An exciton in a square quantum well in a magnetic field

An electron and a hole with m_h/m_e = 1 lie between hard walls at z = 0 and 1. With p their relative momentum in the plane and r their distance, H = ½(p + A)² − 0.25∂²/∂z_e² − 0.25∂²/∂z_h² − 1/r, and A = (−y, x), in effective atomic units. In the continuum, enclose E, the lowest level with L_z = 0 that is even about the midplane, measured from ½π² + 1.

Bounds are rounded outwards (lower ones down, upper ones up), with the costs Δ rounded down, and θ and the lowest K up. Percentages come from the printed bounds, and the one after “at most” is rounded up.

With ρ the distance in the plane, 1/r ≤ 1/ρ, and dropping the diamagnetic term gives the two-dimensional level n = 1/2, E ≥ −2 − 1, the last term being B(L_z − 1)/2.

Subband n is sin(nπz). The next six pairs of electron and hole subbands of even parity, (2, 2), (1, 3), (3, 1), (3, 3), (2, 4) and (4, 2), cost 3, 4, 4, 8, 9 and 9 times ½π² more than the lowest, or at least Δ = 14.8, 19.7, 19.7, 39.4, 44.4 and 44.4. Hydrogen's ground state and the diamagnetic inequality give ⟨1/r⟩ ≤ √(2⟨K⟩) for the whole kinetic energy K. The ratio of that bound to K's excess over the threshold falls as K grows. So in the higher subbands it is greatest at their lowest K, about 20.8, where it's √41.6/14.8 ≤ θ = 0.44. So 0.56Δ is left after the attraction. Let V(ρ) be the elements of 1/r from the lowest subband, with V₁ the diagonal one. Keeping that subband alone, the planar well of depth V₁ bounds E from above. Completing a square with each higher subband's remaining cost gives the deeper well W = V₁ + ΣV²/(0.56Δ), which bounds it from below. The table shows three of the V. Its W sums five, unrounded, and charges the rest of the variance to the sixth Δ.
ρ | 1/ρ | V₁ | V to (2, 2) | V to (1, 3) | V to (3, 1) | variance of 1/r | W | 0.72/ρ + 0.33 + 0.5ρ²
0.04 | 25.0 | 8.02 | 3.2 | −1.7 | −1.7 | 41 | 10.8 | 18.3
0.06 | 16.7 | 6.84 | 2.5 | −1.3 | −1.3 | 20 | 8.30 | 12.3
0.09 | 11.1 | 5.70 | 1.8 | −0.95 | −0.95 | 8.5 | 6.39 | 8.33
0.1 | 10.0 | 5.41 | 1.6 | −0.87 | −0.87 | 6.7 | 5.97 | 7.54
0.2 | 5.00 | 3.63 | 0.73 | −0.40 | −0.40 | 1.1 | 3.73 | 3.95
0.3 | 3.33 | 2.73 | 0.39 | −0.22 | −0.22 | 0.28 | 2.76 | 2.78
0.5 | 2.00 | 1.82 | 0.14 | −0.082 | −0.082 | 0.036 | 1.82 | 1.90
0.7 | 1.43 | 1.35 | 0.067 | −0.038 | −0.038 | 0.0075 | 1.35 | 1.60
1 | 1.00 | 0.971 | 0.027 | −0.015 | −0.015 | 0.0012 | 0.971 | 1.55
2 | 0.500 | 0.496 | 0.0038 | −0.0022 | −0.0022 | 2.5e-5 | 0.496 | 2.69
The last column is proved to exceed W, so E ≥ −1 − 0.33 − 0.72²/(2·0.5²) ≥ −2.37. The mean squared separation along z is 1·(1/6 − 1/π²) ≈ 0.0653, so far out V₁ ≈ 1/ρ − 0.0327/ρ³.

Fine staircases put V₁'s level between −1.7325 and −1.7249, so E ≤ −1.7249. All the V² add up to the variance of 1/r in the lowest subband, so W's sum can stop after a few terms, with the remainder charged to the next Δ:
terms | next Δ | lower | gap/binding | seconds
0 | 14.8 | −1.9004 | 10% | 0.6
1 | 19.7 | −1.8662 | 8.2% | 0.6
2 | 19.7 | −1.8662 | 8.2% | 0.6
3 | 39.4 | −1.8273 | 5.9% | 0.6
5 | 44.4 | −1.8239 | 5.7% | 0.6
So one subband misses at most 5.8% of the binding energy, which is taken at the upper bound. The staircases' own error is 7.7% of the last gap.

The one-subband state has ⟨ρ⟩ ≈ 0.625 and ⟨V₁⟩ ≈ 2.01, and ⟨V²⟩/Δ is 0.32/14.8 ≈ 0.022 for (2, 2), 0.092/19.7 ≈ 0.0047 for (1, 3), 0.092/19.7 ≈ 0.0047 for (3, 1), 0.14/39.4 ≈ 0.0036 for (3, 3) and 0.034/44.4 ≈ 7.7e-4 for (2, 4) (uncertified).

Scaling the width, with each E measured from its own subband:
width | θ | lower | upper | gap/binding
0.3 | 0.13 | −2.2680 | −2.2552 | 0.57%
0.6 | 0.26 | −2.0054 | −1.9687 | 1.9%
0.8 | 0.35 | −1.8959 | −1.8340 | 3.4%
1 | 0.44 | −1.8239 | −1.7249 | 5.7%
1.2 | 0.54 | −1.794 | −1.633 | 9.9%